Zero-range trimers of two identical ¹⁷⁴Yb bosons and one ⁵³Cr atom

Two identical ¹⁷⁴Yb bosons and one ⁵³Cr atom are at rest in the continuum, with orbital angular momentum L = 0. Units are such that ħ²/2m = 53/174 and 1. The ¹⁷⁴Yb–⁵³Cr and ¹⁷⁴Yb–¹⁷⁴Yb pairs have zero-range s-wave forces, which act only while the third particle's wave number q is below Λ = 1. The scattering length is a₁ = −50, −100, −3000, ∞, 5000, 300 or 10 for the first, with a₂ = ∞. Enclose the trimers' energies E = −B.

Bounds and ranges are rounded outwards (lower ends down, upper ends up), with λ and each entry of Schur's maximum rounded up. Percentage excesses and successive ratios come from the printed bounds.

Counting levels. Below the dimer threshold, the number of levels under −B equals the number of eigenvalues above 1 of the Skorniakov–Ter-Martirosian kernel K(q, q′) on 0 < q < Λ (Birman–Schwinger). With k = ħ²/2m, a pair ij and its spectator l have kinetic energy κp² + νq², where κ = kᵢ + kⱼ and ν = kₗ + kᵢkⱼ/κ, and d(q) is the pair's inverse scattering amplitude. Passing a particle k from a pair κ to a pair κ′ contributes w/(π sin φ) times the Legendre function Q₀(z) = artanh(1/z), where sin φ = k/√(κκ′) and w counts the exchanges:
¹⁷⁴Yb–⁵³Cr has κ = 227/174 and ν ≈ 0.5381, so d₁(q) = √(0.4124q² + 0.7665B) − 1/a₁;
¹⁷⁴Yb–¹⁷⁴Yb has κ = 53/87 and ν ≈ 1.152, so d₂(q) = √(1.892q² + (87/53)B) − 1/a₂;
w = 1 and sin φ ≈ 0.7665 give K₁₁ ≈ 0.4153 Q₀[((227/174)q² + (227/174)q′² + B)/(2qq′)]/√(d₁(q) d₁(q′));
w = √2 and sin φ ≈ 0.3417 give K₁₂ ≈ 1.318 Q₀[((53/87)q² + (227/174)q′² + B)/((53/87)qq′)]/√(d₁(q) d₂(q′)).
K is symmetric, and its other blocks vanish. These decimals are rounded, and everything is calculated from the unrounded κ, ν and sin φ.

Scale invariance. At B = 1/a = 0 and without the cut-off, each block multiplies q^(is − 1/2) by 2w sinh(φs)/[s sin 2φ cosh(πs/2)], with q measured in units of √κ. At s = 0 these form the matrix [1.7742, 1.5357; 1.5357, 0], whose top eigenvalue is at most λ = 2.661. It falls to 1 at s₀ ∈ [1.10199, 1.10200], so when every a is infinite there is an Efimov tower, with energy ratios tending to exp(2π/s₀) ≈ 299.4. Since Q₀ is positive and falls as B grows, Schur's test rules out levels below −B if d(q) ≥ λq√(ν/κ) for all q < Λ. Take a₁ = 10, where the threshold is at B ≈ 0.01305. The worst q is Λ, so B ≤ max of κ(λΛ√(ν/κ) + 1/a)² − νΛ², that is of 3.74 and 7.01.

Sharper tests. A trace of K² or K⁴ below 1 also excludes levels. For two-sided bounds, K is interpolated at n Gauss points on each of about 6 panels (more at shallower depths). Analyticity bounds the error in the Hilbert–Schmidt norm by a δ ∝ 3⁻ⁿ, and no eigenvalue moves by more. For the lowest level:
test | B ≥ | B ≤ | its excess over the best lower bound | time
Schur's test | – | 7.01 | 8091% | <0.01 s
tr K² < 1 | – | 0.0956 | 12% | 0.07 s
tr K⁴ < 1 | – | 0.085923 | 0.40% | 0.07 s
n = 7, δ ≈ 0.050 | 0.074 | 0.10 | 17% | 0.08 s
n = 10, δ ≈ 0.0018 | 0.0851 | 0.0861 | 0.60% | 0.1 s
n = 14, δ ≈ 2.3×10⁻⁵ | 0.085578 | 0.085591 | 0.0076% | 0.1 s
n = 19, δ ≈ 9.4×10⁻⁸ | 0.08558449 | 0.08558465 | 0.00019% | 0.2 s
At that level K's largest eigenvalues in size are about 1.000, −0.282, 0.152, −0.029 and 0.027; all but the 1 are slack in the traces. The leading eigenvector is 78% ¹⁷⁴Yb–⁵³Cr and 22% ¹⁷⁴Yb–¹⁷⁴Yb. As the depth below threshold shrinks, the three highest eigenvalues rise (uncertified; the trace runs over all, unrounded):
depth | first | second | third | tr K²
7 | 0.0208 | 4.6×10⁻⁵ | 2.3×10⁻⁷ | 0.0004755
0.7 | 0.2697 | 0.0105 | 0.00067 | 0.07988
0.07 | 1.013 | 0.1561 | 0.0285 | 1.134
0.007 | 1.864 | 0.5041 | 0.1357 | 3.945
0.0007 | 2.618 | 0.8318 | 0.2486 | 7.851
7×10⁻⁶ | 3.337 | 1.069 | 0.3279 | 12.64

The spectrum, with n = 19 (14 for the last column) and up to five levels. Depths are measured from the threshold.
a₁ | threshold B | depths of the levels | any other is shallower than
−50 | 0 | [0.03639, 0.03640] | 5×10⁻¹⁰
−100 | 0 | [0.03966, 0.03967]; [6.962×10⁻⁶, 6.963×10⁻⁶] | 5×10⁻¹⁰
−3000 | 0 | [0.04295, 0.04296]; [0.0001318, 0.0001319]; [1.451×10⁻⁷, 1.452×10⁻⁷] | 5×10⁻¹⁰
∞ | 0 | [0.043069, 0.043071]; [0.00013882, 0.00013883]; [4.6369×10⁻⁷, 4.6371×10⁻⁷]; [1.5489×10⁻⁹, 1.5491×10⁻⁹] | 5×10⁻¹⁰
5000 | 5.218×10⁻⁸ | [0.04313, 0.04314]; [0.0001430, 0.0001431]; [6.908×10⁻⁷, 6.909×10⁻⁷]; [4.156×10⁻⁹, 4.157×10⁻⁹] | 5×10⁻¹⁰
300 | 1.450×10⁻⁵ | [0.04422, 0.04423]; [0.0002040, 0.0002041]; [1.279×10⁻⁶, 1.280×10⁻⁶] | 1×10⁻⁹
10 | 0.01305 | [0.07253, 0.07254]; [7.556×10⁻⁵, 7.557×10⁻⁵] | 1×10⁻⁶
At a = ∞ successive ratios lie in [310.2, 310.3], [299.3, 299.5] and [299.3, 299.4], against the limit of about 299.4.